Gap of the spin-2 XXZ ferromagnet with kinks

An infinite spin-2 chain has H = Σhᵢ, with h = 4 − SᶻSᶻ′ − (4/5)(SˣSˣ′ + SʸSʸ′) + (6/5)(Sᶻ − Sᶻ′), where the prime marks the right site. Bound Δ, the infimum of the positive spectrum above the two polarized states and the kinks from down on the left to up on the right.

All bounds are rounded outwards (lower ones down, upper ones up). The percentage width comes from the printed bounds, as does the percentage after “more than”, which is rounded up.

Count Sᶻ + 2 particles on each site. A diagonal similarity turns −H into a Markov generator. A particle hops from a site with a to a neighbour with b at rate u(a)v(b) times 4/5 to the right and 1/5 to the left, where u(1…4) = 1, 2, 3, 4 and v(0…3) = 4, 3, 2, 1. By occupations, minus the generator has these nonzero blocks on one bond:
01 10 (and 1 more with this spectrum): [[4,−4], [−16,16]]/5, eigenvalues 0, 4
02 11 20 (and 1 more with this spectrum): [[8,−8,0], [−12,15,−3], [0,−32,32]]/5, characteristic polynomial x(25x² − 275x + 664), eigenvalues 0, (55 − 3√41)/10, (55 + 3√41)/10
03 12 21 30 (and 1 more with this spectrum): [[12,−12,0,0], [−8,14,−6,0], [0,−24,26,−2], [0,0,−48,48]]/5, characteristic polynomial x(25x³ − 500x² + 3004x − 5328), eigenvalues 0, 3.23, 6.31, 10.5
04 13 22 31 40: [[16,−16,0,0,0], [−4,13,−9,0,0], [0,−16,20,−4,0], [0,0,−36,37,−1], [0,0,0,−64,64]]/5, eigenvalues 0, 3.01, 5.21, 8.49, 13.3
The largest eigenvalue of any block is at most 133/10. The slowest blocks on two bonds are
001 010 100 (and 1 more with this spectrum): [[4,−4,0], [−16,20,−4], [0,−16,16]]/5, eigenvalues 0, 12/5, 28/5
002 011 020 101 110 200 (and 1 more with this spectrum): [[8,−8,0,0,0,0], [−12,19,−3,−4,0,0], [0,−32,40,0,−8,0], [0,−16,0,20,−4,0], [0,0,−12,−16,31,−3], [0,0,0,0,−32,32]]/5, eigenvalues 0, 2.26, 4.57, 5.35, 7.51, …
3 particles (and 1 more with this spectrum): eigenvalues 0, 2.14, 4.12, 5.12, 6.33, …
4 particles (and 1 more with this spectrum): eigenvalues 0, 2.06, 3.75, 4.90, 5.42, …
5 particles (and 1 more with this spectrum): eigenvalues 0, 2.06, 4.05, 4.66, 6.13, …
6 particles: eigenvalues 0, 2.07, 4.26, 4.48, 6.52, …

Upper bounds. A lone particle or hole has the band w(1 − (4/5)cos k), with w = 4, so Δ ≤ 4/5. A kink's sector has exactly one zero mode, so by min–max the second level of any truncation is at least Δ. The configurations …00244…, …001144…, …003344…, …0010144…, …002044…, …0012344…, …004244…, …0034344… give [[16,−8,−8,0,0,0,0,0], [−12,31,0,−4,−3,−12,0,0], [−12,0,31,0,0,−12,−3,−4], [0,−16,0,36,0,0,0,0], [0,−32,0,0,56,0,0,0], [0,−8,−8,0,0,36,0,0], [0,0,−32,0,0,0,56,0], [0,0,−16,0,0,0,0,36]]/5, whose lowest level is about 0.886 and whose second is at most 4.63. A droplet, a few particles in the empty chain or holes in the full one, has no zero mode, so its first level counts. It is taken up to translation, at k = 0. Keeping more and more configurations, and leaving out sectors that repeat a last bound:
sector of | configurations kept | Δ ≤ | seconds, including any abandoned larger truncations
…0044… | 5, 23, 226 | 4.01, 2.78, 1.38 | 0.7
…00144… | 7, 29, 272 | 4.34, 2.68, 1.32 | 0.6
…00244… | 8, 32, 290 | 4.63, 2.68, 1.30 | 0.7
…00200… | 3, 5, 9, 15, 31 | 2.42, 1.86, 1.66, 1.61, 1.60 | 0.05
…00300… | 6, 15, 45, 120, 496 | 4.08, 2.89, 2.47, 2.38, 2.36 | 1
…00400… | 7, 22, 95, 372 | 7.66, 4.60, 3.43, 3.16 | 0.9
…004100… | 12, 45, 238 | 8.15, 5.37, 4.16 | 0.9

Lower bounds. Let εₘ be the least nonzero level of m consecutive terms with open ends. Terms more than 1 apart commute, so their products are ≥ 0, and ‖h‖ ≤ 13.3. Squaring the block and adding its translates, as Knabe did, then gives Δ ≥ (mεₘ − 13.3)/(m − 1), which no length below makes positive. More flexibly, a semidefinite program makes Σᵢⱼhᵢhⱼ/(m − |i − j|) − γΣhᵢ/m + Y⊗1 − 1⊗Y ≥ 0 on the block, where Y acts on the excited states of m − 1 terms, within each class of strings that they connect. Over all translates Y cancels and only distant products are missing, so H² ≥ γH and Δ ≥ γ.
m | largest matrix | εₘ ≥ | particles in it | unknowns in Y | γ | seconds
2 | 19 | 2.058 | 5 | 30 | 0.789 | 0.1
3 | 85 | 1.522 | 8 | 813 | 0.7906 | 1
4 | 381 | 1.269 | 9 | – | not run | 0.6

What mattered at m = 3. Each version of that inequality is limited by a worst block state (uncertified), whose products at distance 0, 1, … add up to about the best γ, in units of its energy. With Y = 0 it has 26, 48, 26% of its energy on successive terms (averaged over degenerate states), whereas Y forces equal shares.
version | % of its energy in the leading parts of h, by particles n on the bond | products by distance | γ
Y = 0 | n = 4: 17, n = 1: 16, n = 7: 16, n = 2: 16, the rest: 35 | 3.628, −3.058, 0.0001 | 0.569
no products beyond distance 1 | n = 1: 38, n = 7: 38, n = 2: 6, n = 6: 6, the rest: 12 | 3.868, −3.078 | 0.7905
full | n = 1: 38, n = 7: 38, n = 2: 6, n = 6: 6, the rest: 12 | 3.869, −3.079, 0.0001 | 0.7906

So 0.7906 ≤ Δ ≤ 4/5, a width of 1.2% of the upper bound. No kink or droplet has a positive level more than 1.2% below the lower of the lone particle's and hole's bands.